Raising a lower bound with batches of operators: 4 electrons in 8 orbitals of ScCl₂⁺

ScCl₂⁺, bent to 120°. It lies in the yz plane. We keep 4 electrons in 8 localized RHF/def2-SVP orbitals, and freeze the other 50. Filled in the mean field: 1 = px(Cl2), 2 = p(Cl2). Empty: 3 = dxz(Sc), 4 = dyz(Sc), 5 = sd(Sc), 6 = outer d(Cl2), 7 = outer d′(Cl2), 8 = outer πx(Sc–Cl2). Outer orbitals lie beyond the valence shells.

Let a_p and b_p remove an up and a down electron from orbital p, and E_pq = a_p†a_q + b_p†b_q. Then H = Σ h_pq E_pq + ½ Σ (pq|rs) (E_pq E_rs − δ_qr E_ps) is defined by these rounded integrals, with h_pq = h_qp and (pq|rs) = (qp|rs) = (rs|pq). Any others are set to zero. That can drop small repulsion integrals, apart from their mean field, which we add to h. With that and the rounding, this H is only a model of the active space. Energies are in millihartree.
h11 = −2002, h22 = −2006, h33 = −1126, h44 = −1136, h55 = −1032, h66 = −1069, h77 = −1070, h88 = −1048, h13 = −74, h18 = 171, h24 = 78, h25 = 88, h36 = −11, h38 = 77, h45 = 52, h47 = −24, h57 = −22, h68 = −5
(11|11) = 489, (11|22) = 439, (11|33) = 243, (11|44) = 254, (11|55) = 248, (11|66) = 513, (11|77) = 511, (11|88) = 440, (22|22) = 493, (22|33) = 238, (22|44) = 256, (22|55) = 251, (22|66) = 515, (22|77) = 516, (22|88) = 405, (33|33) = 543, (33|44) = 485, (33|55) = 395, (33|66) = 227, (33|77) = 228, (33|88) = 262, (44|44) = 509, (44|55) = 401, (44|66) = 245, (44|77) = 246, (44|88) = 269, (55|55) = 360, (55|66) = 244, (55|77) = 245, (55|88) = 256, (66|66) = 607, (66|77) = 569, (66|88) = 460, (77|77) = 605, (77|88) = 459, (88|88) = 437
(12|12) = 26, (13|13) = 9, (15|15) = 5, (16|16) = 82, (17|17) = 80, (18|18) = 75, (24|24) = 11, (25|25) = 15, (26|26) = 82, (27|27) = 84, (28|28) = 11, (34|34) = 19, (35|35) = 12, (38|38) = 11, (45|45) = 17, (47|47) = 4, (56|56) = 5, (57|57) = 5, (58|58) = 5, (67|67) = 18, (68|68) = 27, (78|78) = 27
(11|13) = 28, (11|18) = −61, (11|24) = −24, (11|25) = −27, (11|38) = −27, (11|45) = −13, (11|57) = 9, (11|68) = −9, (22|13) = 23, (22|18) = −55, (22|24) = −30, (22|25) = −34, (22|38) = −23, (22|45) = −10, (22|47) = 9, (22|68) = −11, (33|13) = −33, (33|18) = 12, (33|24) = 25, (33|25) = 30, (33|36) = −9, (33|38) = 31, (33|47) = −11, (33|57) = −8, (33|68) = 4, (44|13) = −25, (44|18) = 5, (44|24) = 25, (44|25) = 30, (44|36) = −8, (44|38) = 25, (44|47) = −11, (44|57) = −8, (44|68) = 4, (55|13) = −15, (55|16) = 7, (55|24) = 17, (55|25) = 21, (55|27) = 8, (55|36) = −4, (55|38) = 16, (55|47) = −7, (55|57) = −6, (66|13) = 35, (66|16) = −12, (66|18) = −85, (66|24) = −36, (66|25) = −41, (66|27) = −9, (66|38) = −31, (66|45) = −14, (66|47) = 7, (66|57) = 7, (66|68) = −11, (77|13) = 35, (77|16) = −9, (77|18) = −84, (77|24) = −36, (77|25) = −41, (77|27) = −11, (77|38) = −31, (77|45) = −14, (77|47) = 8, (77|57) = 7, (77|68) = −10, (88|13) = 21, (88|18) = −73, (88|24) = −19, (88|25) = −22, (88|38) = −24, (88|45) = −11, (88|57) = 5, (88|68) = −9
(12|46) = 4, (12|56) = −4, (13|18) = −15, (13|24) = −6, (13|25) = −7, (13|38) = −6, (14|17) = −5, (14|26) = 6, (15|17) = 7, (15|26) = −7, (16|24) = 9, (16|25) = −4, (16|27) = 47, (16|36) = 12, (16|47) = −6, (16|57) = −7, (16|68) = −27, (17|26) = −45, (17|28) = 4, (17|37) = 11, (17|46) = 6, (17|56) = 7, (17|58) = −5, (17|78) = −27, (18|24) = 11, (18|25) = 15, (18|38) = 10, (18|45) = 4, (18|68) = 5, (24|25) = 7, (24|27) = 10, (24|38) = 6, (24|45) = 4, (25|38) = 7, (25|45) = 4, (25|68) = 4, (26|28) = −5, (26|37) = −6, (26|46) = −11, (26|48) = 4, (26|56) = −13, (26|58) = 6, (26|78) = 15, (27|36) = 7, (27|47) = −11, (27|57) = −13, (27|68) = −15, (36|68) = −5, (37|78) = −5

E₀ is the lowest energy of this finite-basis H for 4 electrons with total spin 0. ⟨H⟩ is linear in the moments γ_pq = ⟨E_pq⟩ and Γ(pq|rs) = ⟨E_pq E_rs⟩ − δ_qr γ_ps, the spin-free one- and two-electron reduced density matrices (RDMs). As H is real, we can take the state to be real, with γ_pq = γ_qp and Γ(pq|rs) = Γ(rs|pq) = Γ(qp|sr). Minimizing ⟨H⟩ over all values of the moments that meet a chosen set of necessary conditions is a semidefinite program, and gives a lower bound (the variational 2-RDM method, or bootstrap).

Our operators are the excitations E_pq, the triplet excitations M_pq = √6 b_p†a_q, the singlet pairs S_pq = b_q a_p + b_p a_q, the triplet pairs T_pq = √6 a_q a_p, the hole pairs S† and T†, and c_p = √2 a_p and c†. The square roots only clear fractions. Averaging a state over all directions of its spin leaves γ and Γ unchanged, so we always do so, for trial states too. Then γ and Γ determine the averages of our operators' products.

The N-representability conditions that we impose are:
- Sum rules, two for the number of electrons and one for the total spin: Σ γ_pp = 4, Σ_r Γ(pq|rr) = 3γ_pq and Σ_r Γ(pr|rq) = 0.
- Box bounds: 0 ≤ γ_pp ≤ 2, 0 ≤ Γ(pp|qq) ≤ 4, and any other γ is within ±1 and Γ within ±2.
- ⟨A†A⟩ ≥ 0 for each single operator A above.
- The square O†O has ⟨O†O⟩ ≥ 0 for every real combination O of the operators in a chosen basis, so that their moment matrix ⟨A†B⟩ is positive semidefinite. It has a block for each type of operator, and the constant 1 counts as type E. Complete blocks give the P (S, T), Q (S†, T†) and G (E, M) conditions.

This H is small enough to diagonalize, so we do that first. To make a trial state, we take the main kets of the exact lowest state, and optimize and round their amplitudes. This trial state, which we don't normalize, gives an upper bound. In its kets, pq creates the singlet pair a_p†b_q† + a_q†b_p†, and pp creates a_p†b_p†.
ψ = 500|11 22⟩ − 20|22 88⟩ − 18|11 77⟩ − 17|11 66⟩ − 17|22 66⟩ − 17|22 77⟩ − 9|16 27⟩ + 9|17 26⟩ − 6|11 55⟩ + 6|22 38⟩ − 5|11 44⟩ − 5|18 25⟩ − 5|22 33⟩ − 4|11 47⟩ − 4|18 24⟩ − 3|11 45⟩ + 3|13 24⟩ + 3|13 25⟩ − 2|11 88⟩ + 2|12 46⟩ − 2|12 56⟩ − 2|18 22⟩ + 2|22 47⟩ − 2|22 55⟩ − 2|22 57⟩ + 2|66 77⟩ − |16 24⟩ − |16 25⟩ − |17 28⟩ − |27 68⟩
Its energy is U ≈ −5356.925, and its correlation energy, counted from its first ket, is 27. The orbitals hold 1.99, 1.99, 0.00, 0.00, 0.00, 0.01, 0.01 and 0.00 electrons. By the gap we mean U minus the lower bound, and by a gain or loss a rise or fall of the lower bound. We also solve with complete blocks beforehand, and use that bound and E₀ to judge our progress and decide when to stop.

We start from 177 operators, and add 12 by a quick search that, after each solve, takes the candidate with the highest estimated gain per operator. That gives this basis:
Complete blocks: c, c†
Block E: all but E34, E35, E41, E42, E43, E46, E47, E48, E51, E52, E53, E56, E57, E58, E65, E84 and E85
Block M: all but M14, M15, M34, M35, M41, M42, M43, M46, M47, M48, M51, M52, M53, M56, M57, M58, M64, M74, M75 and M84
Block S: all but S14, S15, S24, S25, S34, S35, S46, S47, S48, S56, S57 and S58
Block S†: all but S14†, S15†, S24†, S25†, S34†, S35†, S46†, S47†, S48†, S56†, S57† and S58†
Block T: all but T14, T15, T25, T34, T35, T46, T47, T48, T56, T57 and T58
Block T†: all but T14†, T15†, T24†, T25†, T34†, T35†, T46†, T47†, T48†, T56†, T57† and T58†
The bound is then −5386.9.

For a large molecule, one solve for each operator is too slow, so here we add batches of up to 9. A candidate is an operator or small group that would give its block a negative eigenvalue at the minimizer, and its square is that of the lowest eigenvector. In each round we shortlist up to 80 candidates, by cheap estimates that use ψ. Choices are made before rounding, and ties or very near ties are broken arbitrarily. Gains, losses and computed bounds follow from the rounded gaps, so a very small gain or loss shows as zero. Moments, matrix entries, weights and other diagnostics are each rounded from unrounded values, so they can disagree in the last digits, or show as zero when small. Numbers are computed in floating point unless they are called proved. Proved bounds are rounded outwards, and the windows between them come from the printed numbers, as do percentages. By the minimizer we mean the optimal moments, taken near their analytic centre if they aren't unique.

If a square averages to −v at the minimizer, forcing it up to zero should raise the bound by about kv²/2, where k is its stiffness. A new operator often gains more than that, since it allows other squares too. One extra solve gives the stiffness of every square: 1/k = gᵀ(∇²Φ)⁻¹g, where g is the gradient of that average with respect to the independent moments, and Φ = −μ Σ log det is the interior-point solver's barrier, summed over the blocks and scalar inequalities, at the central path's point with μ = gap/200.

Candidates can overlap, if they push the minimizer the same way. With C_ij = g_iᵀ(∇²Φ)⁻¹g_j, the overlap of two is C_ij/√(C_ii C_jj), and a batch's joint estimate is the maximum of w·v − wᵀCw/2 over weights w ≥ 0. We fill batches in several ways: by violation per operator, by estimate per operator, by whatever adds most to the joint estimate per operator, and by estimate within each of the two most promising blocks, if that gives a full batch that is new. To offset the factors √6, we divide the violations in blocks M, T and T† by 3 before comparing them. We then solve again for each batch and keep the best. The gains of single candidates and pairs are shown only for comparison, and the pairs are mostly those with the lowest and highest overlaps.

Round 1. The gap is 30.0.
The off-diagonal moments that lower the minimizer's energy most, relative to ψ, are Γ(17|65) = −0.79 (0.00 in ψ; coefficient 14 in ⟨H⟩, counting every term with this moment), Γ(18|25) = −0.34 (−0.04 in ψ; coefficient 30 in ⟨H⟩) and γ24 = −0.05 (0.00 in ψ; coefficient 156 in ⟨H⟩).
The candidates in any of the batches:
add | lowest eigenvector of the enlarged matrix | eigenvalue −v | eigenvector's square in ψ | k | kv²/2 | gain
E35 | 0.8 E37 + 0.6 E35 − 0.09 E12 + 0.08 E14 + … | −0.050 | 0.0064 | 11 | <0.1 | 0.2
E41 | 0.7 E17 + 0.5 E28 − 0.4 E23 − 0.08 E41 + … | −0.011 | 0.0090 | 2900 | 0.2 | 0.5
E42 | 0.6 E18 − 0.4 E13 + 0.4 E16 + 0.1 E42 + … | −0.042 | 0.035 | 1200 | 1.1 | 4.1
E46 | 0.7 E17 + 0.7 E46 + 0.05 E76 + 0.03 E71 + … | −0.17 | 0.005 | 92 | 1.3 | 1.3
E47 | 0.7 E47 − 0.7 E16 − 0.1 E45 − 0.05 E13 + … | −0.17 | 0.005 | 67 | 1.0 | 2.2
E52 | 0.8 E18 − 0.4 E13 + 0.2 E25 + 0.2 E52 + … | −0.080 | 0.064 | 660 | 2.1 | 6.4
E56 | 0.7 E56 + 0.7 E17 − 0.1 E12 − 0.07 E76 + … | −0.80 | 0.005 | 28 | 9.0 | 8.0
E57 | 0.7 E57 − 0.7 E16 − 0.05 E55 + 0.05 E77 + … | −0.30 | 0.005 | 58 | 2.6 | 3.9
E58 | 0.7 E58 − 0.7 E17 − 0.1 E12 − 0.07 E78 + … | −0.68 | 0.003 | 25 | 5.8 | 4.7
E65 | 0.8 E65 + 0.3 E71 − 0.3 E21 − 0.3 E67 + … | −0.33 | 0.19 | 38 | 2.1 | 6.1
E85 | 0.8 E85 − 0.3 E21 − 0.3 E71 − 0.3 E87 + … | −0.27 | 0.15 | 37 | 1.3 | 4.0
M14 | 0.7 M14 − 0.5 M76 + 0.5 M67 − 0.07 M65 + … | −0.49 | 0.044 | 16 | 1.9 | 3.8
M15 | 0.7 M15 − 0.5 M76 + 0.4 M78 + 0.2 M67 + … | −2.2 | 0.04 | 8.5 | 21 | 16.4
M41 | 0.5 M28 − 0.5 M17 + 0.4 M26 − 0.1 M41 + … | −0.076 | 0.091 | 220 | 0.6 | 1.6
M42 | 0.6 M27 + 0.5 M24 + 0.4 M16 − 0.08 M42 + … | −0.039 | 0.037 | 730 | 0.6 | 1.2
M51 | 0.6 M67 − 0.5 M87 − 0.3 M51 + 0.2 M28 + … | −0.80 | 0.68 | 20 | 6.4 | 13.1
M52 | 0.6 M25 − 0.5 M16 + 0.3 M18 − 0.09 M52 + … | −0.049 | 0.046 | 560 | 0.7 | 1.2
M56 | 0.7 M56 − 0.7 M17 + 0.09 M12 + 0.07 M76 + … | −0.77 | 0.013 | 29 | 8.6 | 7.6
M57 | 0.7 M57 + 0.5 M16 − 0.3 M33 + 0.3 M66 + … | −0.42 | 0.016 | 12 | 1.1 | 3.5
M58 | 0.7 M58 + 0.7 M17 + 0.1 M12 + 0.08 M78 + … | −0.67 | 0.007 | 26 | 5.8 | 4.6
S15 | 0.6 S78 − 0.5 S15 − 0.4 S67 + 0.4 S17 + … | −0.035 | 0.0016 | 240 | 0.1 | 1.2
S56 | 0.7 S56 − 0.7 S17 − 0.2 S67 − 0.05 S12 + … | −0.32 | 0.009 | 49 | 2.5 | 3.9
S57 | 0.7 S57 + 0.5 S16 − 0.5 S18 + 0.05 S11 + … | −1.0 | 0.01 | 40 | 20 | 14.8
S57† | 0.6 S16† − 0.6 S18† + 0.4 S57† + 0.3 S11† + … | −0.47 | 0.35 | 56 | 6.2 | 10.8
T57 | 0.7 T57 − 0.5 T16 + 0.5 T18 + … | −1.0 | <0.01 | 39 | 20 | 13.6
Some pairs of them:
one | other | overlap | gain from both
E42 | S57† | −0.01 | 14.9
E56 | M56 | 0.98 | 8.3
E58 | M58 | 0.98 | 4.8
M56 | M58 | −0.32 | 14.2
The batches:
filled by | candidates | sum of estimates | joint estimate | gain
most violated | S57; E56; M15; E58; S57†; T57; E65; S56; E57 | 89.2 | 22 | 18.1
highest estimates | S57; M15; T57; E56; M56; M51; S57†; E58; M58 | 102.8 | 22 | 17.6
best joint estimate | S57; M14; E42; E57; E46; E41; E35; S15; M42 | 27.8 | 28 | 23.5
block M only | M15; M56; M51; M58; M14; M57; M52; M41; M42 | 46.7 | 26 | 22.6
block E only | E56; E58; E57; E52; E65; E85; E46; E42; E47 | 26.3 | 25 | 25.3
We keep E42, E46, E47, E52, E56, E57, E58, E65 and E85.

The dual solution is a certificate: it writes ⟨H⟩ as the bound plus nonnegative terms, such as weighted squares. A term's slack is its value in ψ, so the slacks add up to the gap and show where the bound, or ψ, falls short. In a tight certificate, an operator's square can therefore have a large weight only if the operator nearly annihilates ψ. A certificate's split into squares isn't unique, so squares that we quote in different places can come from different splits.

Round 2. The gap is 4.74.
Slack in each block or other part of the certificate, leaving out any that rounds to zero: box bounds 0.02, single operators 0.09, E 2.73, M 0.56, S 0.52, S† 0.09, T 0.73.
Terms with most slack, taking at most one from each block: the square of E15 − 0.53 E14 − 0.33 E26 + 0.18 E17 + … with weight 83 has 1.2; the square of T26 + 0.95 T17 − 0.09 T78 + 0.07 T37 + … with weight 93 has 0.31.
Off the diagonal, the energy is lowered most by Γ(13|22) = −0.04 (0.00 in ψ; coefficient 46 in ⟨H⟩), Γ(26|26) = −0.086 (−0.067 in ψ; coefficient 82 in ⟨H⟩) and Γ(15|17) = −0.10 (−0.01 in ψ; coefficient 14 in ⟨H⟩).
The candidates in any of the batches:
add | eigenvector | −v | in ψ | k | kv²/2 | gain
E41 | 0.9 E17 − 0.4 E26 − 0.1 E23 − 0.05 E41 + … | −0.0058 | 0.0049 | 10000 | 0.17 | 0.57
E51 | 0.8 E17 − 0.6 E26 − 0.1 E28 + 0.06 E51 + … | −0.0080 | 0.0062 | 13000 | 0.42 | 1.05
E53 | 0.7 E73 + 0.7 E53 − 0.1 E21 + 0.1 E58 + … | −0.0088 | 0.00042 | 0.38 | <0.01 | 0.04
M14 | 0.9 M14 − 0.4 M17 + 0.1 M26 + 0.06 M73 + … | −0.024 | 0.013 | 0.19 | <0.01 | 0.36
M15 | M15 − 0.2 M26 + 0.1 M17 − 0.06 M28 + … | −0.023 | 0.017 | 0.17 | <0.01 | 0.49
M41 | 0.8 M17 + 0.4 M23 − 0.3 M26 + 0.06 M41 + … | −0.015 | 0.013 | 130 | 0.01 | 0.26
M42 | 0.7 M24 + 0.5 M27 + 0.4 M16 − 0.03 M42 + … | −0.0051 | 0.0044 | 3900 | 0.05 | 0.12
M51 | 0.8 M17 − 0.4 M26 − 0.3 M23 − 0.06 M51 + … | −0.019 | 0.017 | 230 | 0.04 | 0.46
M52 | 0.7 M16 − 0.6 M25 − 0.3 M27 + 0.04 M52 + … | −0.0071 | 0.0064 | 2600 | 0.07 | 0.11
M56 | 0.7 M65 − 0.4 M21 + 0.3 M26 + 0.2 M56 + … | −0.0011 | 0.0053 | 1600 | <0.01 | 0.01
M58 | 0.7 M65 − 0.5 M21 − 0.3 M58 + 0.2 M67 + … | −0.0010 | 0.0054 | 1500 | <0.01 | 0.01
M75 | 0.7 M75 − 0.6 M33 − 0.3 M38 − 0.2 M54 + … | −0.016 | 0.0022 | 4.3 | <0.01 | 0.08
S15 | 0.7 S37 + 0.5 S26 − 0.4 S17 − 0.2 S15 + … | −0.00038 | 0.00044 | 0.12 | <0.01 | 0.01
S35 | 0.7 S35 + 0.7 S37 + 0.2 S78 − 0.07 S67 + … | −0.011 | 0.0004 | 390 | 0.02 | 0.12
S47 | 0.8 S47 − 0.3 S88 − 0.2 S44 − 0.2 S66 + … | −0.019 | 0.0058 | 0.0075 | <0.01 | 0.32
S57 | 0.8 S57 + 0.4 S88 + 0.3 S66 − 0.2 S38 + … | −0.023 | 0.0075 | 0.14 | <0.01 | 0.47
S46† | S12† + 0.06 S23† + 0.04 S46† + 0.03 S26† + … | −0.00087 | 0.0021 | 5400 | <0.01 | 0.01
S47† | 0.9 S11† − 0.3 S22† − 0.1 S47† + 0.05 S13† + … | −0.020 | 0.016 | 27 | 0.01 | 0.11
S56† | S12† − 0.05 S56† + 0.05 S23† + 0.04 S17† + … | −0.0039 | 0.0052 | 4400 | 0.03 | 0.08
S57† | S11† + 0.2 S22† + 0.1 S57† + 0.04 S77† + … | −0.021 | 0.018 | 140 | 0.03 | 0.46
T15 | 0.8 T15 + 0.5 T17 − 0.2 T23 + 0.2 T28 + … | −0.012 | 0.0029 | 620 | 0.04 | 0.29
T35 | 0.7 T35 − 0.7 T37 − 0.09 T67 − 0.07 T17 + … | −0.012 | 0.0002 | 440 | 0.03 | 0.14
Some pairs of them:
one | other | overlap | gain from both
E53 | M15 | −0.22 | 0.53
S15 | T15 | −0.74 | 0.34
S35 | T35 | 0.83 | 0.24
S47 | S47† | 0.81 | 0.37
The batches:
filled by | candidates | sum of estimates | joint estimate | gain
most violated | S57; S57†; S47†; S47; S35; E53; E51; M14; M15 | 0.48 | 0.43 | 1.87
highest estimates | E51; E41; M52; M42; T15; M51; T35; S56†; S57† | 0.88 | 0.83 | 2.20
best joint estimate | E51; E41; M42; M52; T35; S46†; T15; S15; M51 | 0.82 | 0.83 | 2.18
block M only | M52; M42; M51; M41; M56; M58; M75; M14; M15 | 0.17 | 0.22 | 1.51
We keep E41, E51, M42, M51, M52, S56†, S57†, T15 and T35.

Round 3. The gap is 2.543.
Terms with most slack: the square of E77 + E66 − 0.93 E18 − 3.29 + … with weight 71 has 0.36; the square of T26 + 0.97 T17 − 0.08 T78 − 0.07 T28 + … with weight 82 has 0.28; the square of S27 + S16 + 0.09 S13 + 0.09 S18 + … with weight 74 has 0.14.
Off the diagonal, the energy is lowered most by Γ(11|24) = 0.028 (0.000 in ψ; coefficient −48 in ⟨H⟩), Γ(13|22) = −0.030 (0.000 in ψ; coefficient 46 in ⟨H⟩), γ18 = −0.0102 (−0.0074 in ψ; coefficient 342 in ⟨H⟩) and Γ(27|27) = −0.082 (−0.071 in ψ; coefficient 84 in ⟨H⟩).
The candidates in any of the batches:
add | eigenvector | −v | in ψ | k | kv²/2 | gain
E35 | 0.7 E35 − 0.7 E73 + 0.2 E21 + 0.08 E67 + … | −1.2 | <0.01 | 0.056 | 0.040 | 0.028
E53 | 0.7 E53 − 0.7 E37 + 0.2 E12 + 0.08 E76 + … | −1.2 | <0.01 | 0.056 | 0.040 | 0.026
M14 | 0.9 M14 − 0.2 M17 − 0.2 M23 − 0.1 M26 + … | −0.0040 | 0.0018 | 0.034 | <0.001 | 0.049
M15 | 0.7 M15 − 0.7 M23 + … | −0.64 | 0.001 | 0.0041 | 0.001 | 0.134
M35 | 0.7 M35 + 0.7 M73 − 0.06 M21 − 0.03 M67 + … | −3.5 | <0.01 | 0.0076 | 0.047 | 0.025
M41 | 0.7 M23 − 0.6 M26 + 0.3 M17 + 0.03 M41 + … | −0.0037 | 0.0015 | 370 | 0.003 | 0.085
M43 | 0.8 M23 − 0.4 M26 − 0.3 M43 − 0.2 M73 + … | −0.00045 | 0.00083 | 0.26 | <0.001 | 0.001
M46 | 0.9 M26 + 0.4 M28 − 0.2 M23 + 0.06 M46 + … | −0.000088 | 0.0011 | 66 | <0.001 | 0.001
M53 | 0.7 M53 + 0.7 M37 − 0.06 M12 − 0.03 M76 + … | −3.5 | 0.01 | 0.0076 | 0.047 | 0.025
M56 | 0.6 M26 − 0.5 M23 + 0.4 M65 + 0.1 M56 + … | −0.00018 | 0.0015 | 2900 | <0.001 | 0.002
M57 | 0.7 M36 − 0.7 M57 + … | −0.25 | 0.026 | 0.0043 | <0.001 | 0.013
M58 | M23 − 0.1 M26 + 0.1 M85 + 0.08 M58 + … | −0.000052 | 0.00075 | 13000 | <0.001 | 0.001
M75 | 0.7 M75 − 0.7 M63 + … | −0.27 | 0.003 | 0.0043 | <0.001 | 0.019
S15 | 0.5 S15 − 0.5 S26 − 0.5 S37 + 0.5 S17 + … | −0.0015 | 0.00059 | 5100 | 0.006 | 0.029
S25 | 0.7 S25 + 0.7 S13 + … | −0.32 | 0.001 | 0.016 | 0.001 | 0.015
S34 | 0.8 S34 − 0.6 S37 + 0.2 S78 − 0.1 S17 + … | −0.0031 | 0.00029 | 0.013 | <0.001 | 0.044
S35 | 0.7 S35 + 0.4 S78 − 0.4 S37 − 0.2 S17 + … | −0.0039 | 0.00022 | 1800 | 0.014 | 0.060
S46 | 0.8 S46 + 0.5 S67 + 0.2 S78 − 0.1 S17 + … | −0.0023 | 0.00032 | 0.052 | <0.001 | 0.045
S47 | 0.7 S47 + 0.5 S77 + 0.3 S55 − 0.2 S44 + … | −0.0054 | 0.00019 | 0.012 | <0.001 | 0.058
S56 | 0.7 S56 + 0.7 S37 + … | −0.14 | <0.001 | 0.017 | <0.001 | 0.061
S57 | 0.7 S33 − 0.7 S57 + … | −2.3 | <0.01 | 0.017 | 0.045 | 0.049
S58 | 0.7 S58 − 0.6 S78 + 0.3 S37 + 0.09 S67 + … | −0.0028 | 0.00003 | 0.029 | <0.001 | 0.015
S25† | 0.7 S25† + 0.7 S13† + … | −0.30 | 0.013 | 0.016 | 0.001 | 0.001
S46† | S12† + 0.04 S26† + 0.04 S23† + 0.023 S46† + … | −0.0011 | 0.0013 | 7700 | 0.005 | 0.022
T47 | 0.6 T45 − 0.5 T47 + 0.4 T18 − 0.4 T13 + … | −0.00080 | 0.000039 | 0.021 | <0.001 | 0.004
Some pairs of them:
one | other | overlap | gain from both
M35 | M53 | 1.00 | 0.027
M41 | T47 | −0.88 | 0.091
M43 | S34 | 0.48 | 0.044
M57 | M75 | 1.00 | 0.025
The batches:
filled by | candidates | sum of estimates | joint estimate | gain
most violated | S57; E35; E53; M35; M53; S25; S25†; M15; S56 | 0.222 | 0.048 | 0.260
highest estimates | M35; M53; S57; E35; E53; S35; S15; S46†; M41 | 0.247 | 0.077 | 0.235
best joint estimate | M35; S35; S15; S46†; M41; T47; M46; M15; M43 | 0.076 | 0.10 | 0.271
block S only | S57; S35; S15; S25; S56; S47; S46; S58; S34 | 0.066 | 0.069 | 0.497
block M only | M35; M53; M41; M15; M75; M57; M56; M58; M14 | 0.098 | 0.051 | 0.327
We keep S15, S25, S34, S35, S46, S47, S56, S57 and S58. Since S25 takes an electron from the nearly empty sd(Sc), it nearly annihilates ψ, and its square averages to only 0.0011 there. The new certificate has S25 in the square of S45 + 0.82 S55 + 0.62 S25 − 0.38 S66 + …, with weight 30.

Round 4. The gap is 2.046.
Slack by part: single operators 0.06, E 0.83, M 0.09, S 0.46, S† 0.03, T 0.58.
The candidates in any of the batches:
add | eigenvector | −v | in ψ | k | kv²/2 | gain
E48 | 0.6 E78 − 0.5 E48 + 0.5 E73 − 0.2 E87 + … | −0.0024 | 0.0016 | 15 | <0.001 | 0.031
E84 | 0.7 E84 − 0.4 E87 − 0.4 E65 + 0.3 E78 + … | −0.0025 | 0.00083 | 0.94 | <0.001 | 0.023
M14 | 0.7 M14 − 0.7 M17 − 0.1 M26 − 0.1 M23 + … | −0.0061 | 0.00047 | 370 | 0.007 | 0.014
M15 | 0.7 M15 + 0.6 M23 − 0.3 M17 − 0.2 M26 + … | −0.0038 | 0.00047 | 800 | 0.006 | 0.030
M41 | 0.8 M23 − 0.5 M26 − 0.3 M28 + 0.017 M41 + … | −0.00074 | 0.00050 | 6900 | 0.002 | 0.008
M47 | 0.8 M88 + 0.4 M83 + 0.3 M47 − 0.2 M33 + … | −0.0025 | 0.0032 | 0.24 | <0.001 | 0.016
M48 | 0.7 M26 + 0.6 M17 + 0.2 M78 + 0.1 M48 + … | −0.000086 | 0.00050 | 110 | <0.001 | 0.000
M57 | 0.7 M25 + 0.4 M27 + 0.3 M13 + 0.017 M57 + … | −0.0000069 | 0.00047 | 17000 | <0.001 | 0.000
M64 | 0.7 M26 + 0.5 M64 + 0.4 M17 − 0.3 M65 + … | −0.0016 | 0.00054 | 1600 | 0.002 | 0.004
M74 | 0.7 M74 + 0.6 M88 − 0.2 M11 + 0.2 M83 + … | −0.0066 | 0.0021 | 0.014 | <0.001 | 0.017
M75 | 0.6 M88 + 0.4 M83 − 0.4 M13 + 0.2 M75 + … | −0.00019 | 0.00068 | 23000 | <0.001 | 0.003
S14 | 0.6 S14 + 0.5 S17 − 0.4 S26 − 0.2 S34 + … | −0.0022 | 0.00047 | 0.67 | <0.001 | 0.025
S24 | 0.6 S66 − 0.5 S24 + 0.5 S25 − 0.3 S13 + … | −0.0015 | 0.00023 | 0.12 | <0.001 | 0.021
S48 | 0.7 S48 − 0.7 S78 − 0.09 S56 + 0.06 S37 + … | −0.0043 | 0.00002 | 0.81 | <0.001 | 0.024
S47† | 0.8 S22† − 0.6 S11† − 0.07 S13† + 0.03 S47† + … | −0.0015 | 0.00082 | 1900 | 0.002 | 0.002
T14 | 0.8 T14 + 0.4 T67 − 0.3 T15 + 0.3 T26 + … | −0.0019 | 0.00033 | 0.65 | <0.001 | 0.020
T25 | 0.8 T25 − 0.4 T13 − 0.3 T27 + 0.2 T24 + … | −0.0027 | 0.00031 | 2700 | 0.010 | 0.076
T34 | 0.8 T34 − 0.4 T67 + 0.3 T35 − 0.2 T78 + … | −0.0075 | 0.00058 | 1700 | 0.048 | 0.207
T46 | 0.7 T35 + 0.6 T46 + 0.3 T67 − 0.2 T37 + … | −0.0017 | 0.00002 | 1000 | 0.001 | 0.010
T47 | 0.5 T47 − 0.5 T45 + 0.4 T36 + 0.4 T68 + … | −0.0015 | 0.00001 | 47 | <0.001 | 0.018
T48 | 0.8 T48 + 0.5 T78 − 0.3 T67 + 0.2 T35 + … | −0.0042 | 0.00006 | 0.72 | <0.001 | 0.023
T56 | 0.7 T35 − 0.4 T56 − 0.4 T37 + 0.3 T67 + … | −0.00022 | 0.000036 | 3600 | <0.001 | 0.001
T57 | 0.7 T57 + 0.6 T45 + 0.2 T68 + 0.2 T24 + … | −0.0014 | <0.00001 | 3600 | 0.004 | 0.008
T58 | 0.8 T58 − 0.4 T67 − 0.3 T37 + 0.1 T78 + … | −0.0020 | 0.00003 | 3500 | 0.007 | 0.025
Some pairs of them:
one | other | overlap | gain from both
E84 | M48 | 0.01 | 0.023
M47 | S48 | 1.00 | 0.028
M74 | T48 | 0.94 | 0.043
S48 | T48 | −1.00 | 0.056
The batches:
filled by | candidates | sum of estimates | joint estimate | gain
most violated | S48; E84; T34; E48; M74; S14; M14; S24; S47† | 0.057 | 0.050 | 0.298
highest estimates | T34; T25; T58; M14; M15; T57; S47†; M41; M64 | 0.088 | 0.072 | 0.359
best joint estimate | T34; T25; T58; T57; T46; S47†; M64; M41; M14 | 0.083 | 0.074 | 0.350
block T only | T34; T25; T58; T57; T46; T56; T47; T48; T14 | 0.070 | 0.069 | 0.535
block M only | M14; M15; M41; M64; M75; M47; M57; M48; M74 | 0.017 | 0.016 | 0.072
We keep T14, T25, T34, T46, T47, T48, T56, T57 and T58. Since T14 takes an electron from the nearly empty dyz(Sc), it nearly annihilates ψ, and its square averages to only 0.0020 there. The new certificate has T14 in the square of T14 − 0.39 T34 − 0.34 T23 − 0.24 T15 + …, with weight 41, and its cross terms with T14 supply −32 of the coefficient −50 of Γ(13|44) in ⟨H⟩.

With 36 operators added, the bound is −5358.436 and the gap is 1.511. We stop here, because little is left to gain in this way.

To judge what completing one block would gain, we can add up kv²/2 over the negative eigenvectors that it would have at the last minimizer:
block | lowest eigenvalue | Σ kv²/2 | gain
E | −0.00072 | <0.001 | 0.032
M | −0.0024 | 0.001 | 0.026
S | −0.0017 | 0.004 | 0.066
S† | −0.00086 | <0.001 | 0.000
T† | 0.0064 | 0 | 0.000
Completing every block, which gives all of P, Q and G, would leave a gap of 1.371. Adding the T1 and T2 conditions as well, ⟨O†O + OO†⟩ ≥ 0 for every cubic O, would leave 0.222.

The sum-of-squares certificate for the conditions that we chose, rounded to rational numbers and verified in exact arithmetic, proves E₀ ≥ −5358.437. These are some of its main squares:
weight | operator | slack
380 | E18 − 0.14 E13 − 0.13 E66 + 0.36 + … | 0.06
273 | E67 − E76 − 0.15 E64 − 0.07 E21 + … | 0.07
266 | T67 + 0.07 T46 + 0.07 T78 + 0.06 T28 + … | 0.02
202 | E26 − 0.95 E17 − 0.14 E15 + 0.09 E62 + … | 0.07
198 | E27 + 0.96 E16 + 0.17 E24 + 0.1 + … | 0.08
144 | S66 + 0.97 S77 − 0.1 S18 − 0.09 S47 + … | 0.02
To see why E17 and E62 go together, note that E17|17 26⟩ = 2 E62|11 22⟩ and E17|16 27⟩ = −E62|11 22⟩. In ψ, |17 26⟩, |16 27⟩ and |11 22⟩ have amplitudes 9, −9 and 500, so they cancel in E17 − 0.054 E62. Its square averages to 0.0024 in ψ, against 0.0082 for E17 alone.

With the trial state, we have proved −5358.437 ≤ E₀ ≤ −5356.925, a window of 1.512, or 5.6% of ψ's correlation energy. Our earlier diagonalization gave E₀ ≈ −5357.135, so the lower bound is off by 1.302 and the upper by 0.210.